Bounds from concavity in the Hubbard model with exchange on the diamond chain at n = 1/3

Spin-½ electrons move on an infinite one-dimensional lattice with sites A, B and C in each cell. Each cell's bonds, with the far end's cell offset in brackets, are A–B, A–C, B–A(1), C–A(1). Coordination numbers are 4 for A, and 2 for B and C.

  H = Σ_bonds [−t T_ij + J S_i·S_j] + Σ_sites U d_i,

with T_ij = Σ_σ (c†_iσ c_jσ + h.c.), n_i = n_i↑ + n_i↓, d_i = n_i↑ n_i↓ and S_i the spin at i. Here t = 1, J = 0.5 and U = 3. There are n = 1/3 electrons per site, or 1 per cell, and e is the ground-state energy per site. What do energy bounds at other values of U prove about w = ⟨∂H/∂U⟩ per site, in any ground state at U = 3?

Bounds on e and w are rounded outwards (lower ones down, upper ones up). Gaps come from the printed numbers.

Here w = (1/3)⟨d_i on A⟩ + (2/3)⟨d_i on B and C⟩, averaged over equivalent terms. The ground state at U = 3 is a trial state at any other U, so e(U) ≤ e(3) + (U − 3)w. A lower bound at a larger U therefore limits w from below, and one at a smaller U from above.

Lower bounds come from Anderson's argument. In a symmetry-averaged state equivalent terms have equal means, so one cell of H − μ Σ n_i has the same mean as any cluster operator h with the same total coefficient for each type of term. That mean is at least the lowest level of h over all particle numbers. The equivalent sites are B ~ C. The coefficients are optimized on the sites A0 B0 C0 A1, and then on A0 B0 C0 A1 B1 C1 A2 B2, there with T_ij and S_i·S_j allowed on further pairs, in 22 s a point. Sites are named by position, so B1 is site B of cell 1. Upper bounds are from matrix-product states of bond dimension up to 56. The gap between the two is given relative to the energy that the upper bound gains over uncorrelated sites, filled at random so as to minimize just the on-site terms. These have energy 0.

At U = 3, with sites numbered from 1 as listed, the coefficients on four sites, at μ = −2.56, round to
  h = −4(T_12 + T_13 + T_24 + T_34)/4 + 2(S_1·S_2 + S_1·S_3 + S_2·S_4 + S_3·S_4)/4 + 3(d_1 + d_4)/2 + 6(d_2 + d_3)/2 + 2.56(n_1 + n_4)/2 + 5.12(n_2 + n_3)/2.
With 0, 1, 2, … electrons the lowest levels are about 0.00, −0.180, −0.177, 1.53, 3.95, 7.05, 11.50, 17.75, 24.36. The proved minimum gives e ≥ [−0.1800 − 2.56]/3 ≥ −0.914. A separate certificate, not shown, has less rounded coefficients, and its own minimum over all particle numbers gives −0.913.

At U = 6, the coefficients on four sites, at μ = −2.265, round to
  h = −4(T_12 + T_13 + T_24 + T_34)/4 + 2(S_1·S_2 + S_1·S_3 + S_2·S_4 + S_3·S_4)/4 + 6(d_1 + d_4)/2 + 12(d_2 + d_3)/2 + 2.265(n_1 + n_4)/2 + 4.53(n_2 + n_3)/2.
The levels are about 0.00, −0.380, −0.380, 1.48, 3.75, 8.20, 13.94, 22.52, 31.59. The proved minimum gives e ≥ [−0.3799 − 2.265]/3 ≥ −0.882.

The table's other lower bounds, including all those on 8 sites, come from separate certificates that are not shown. Unless stated otherwise, what follows uses the better lower bound in each row.
U | lower bound, 4 sites | lower bound, 8 sites | upper bound | gap
0 | −0.986 | −0.911 | – | –
0.75 | −0.958 | −0.890 | – | –
1.5 | −0.938 | −0.873 | −0.836 | 4.4%
2.25 | −0.925 | −0.859 | – | –
3 | −0.913 | −0.848 | −0.810 | 4.7%
4.5 | −0.896 | −0.829 | – | –
6 | −0.882 | −0.816 | −0.778 | 4.9%
9 | −0.863 | −0.797 | – | –
12 | −0.851 | −0.785 | – | –

The chords from U = 3 are:
  to 0: w ≤ (−0.810 + 0.911)/3 ≤ 0.034
  to 0.75: w ≤ (−0.810 + 0.890)/2.25 ≤ 0.036
  to 1.5: w ≤ (−0.810 + 0.873)/1.5 ≤ 0.042
  to 2.25: w ≤ (−0.810 + 0.859)/0.75 ≤ 0.066
  to 4.5: w ≥ (−0.829 + 0.810)/1.5 ≥ −0.013
  to 6: w ≥ (−0.816 + 0.810)/3 ≥ −0.002
  to 9: w ≥ (−0.797 + 0.810)/6 ≥ 0.002
  to 12: w ≥ (−0.785 + 0.810)/9 ≥ 0.002
So 0.002 ≤ w ≤ 0.034, from U = 12 and 0. The trial state has 0.015 (uncertified). With four sites the range is −0.005 to 0.059. The short chord to 4.5 is not the best, and over so small a step the gap 0.038 amounts to 0.025 in w.

At U = 1.5 the best chords go to 9 and 0: w ≥ (−0.797 + 0.836)/7.5 ≥ 0.005 and w ≤ (−0.836 + 0.911)/1.5 ≤ 0.050, against 0.021 in the trial state.
At U = 6 the best chords go to 12 and 1.5: w ≥ (−0.785 + 0.778)/6 ≥ −0.002 and w ≤ (−0.778 + 0.873)/4.5 ≤ 0.022, against 0.008 in the trial state.
These two ranges overlap, so they do not prove that w changes at all. Concavity also fills in the table: e(3.75) is at least the average of −0.848 and −0.829, so at least −0.839, and at most −0.810 + 0.75 × (0.034) ≤ −0.784.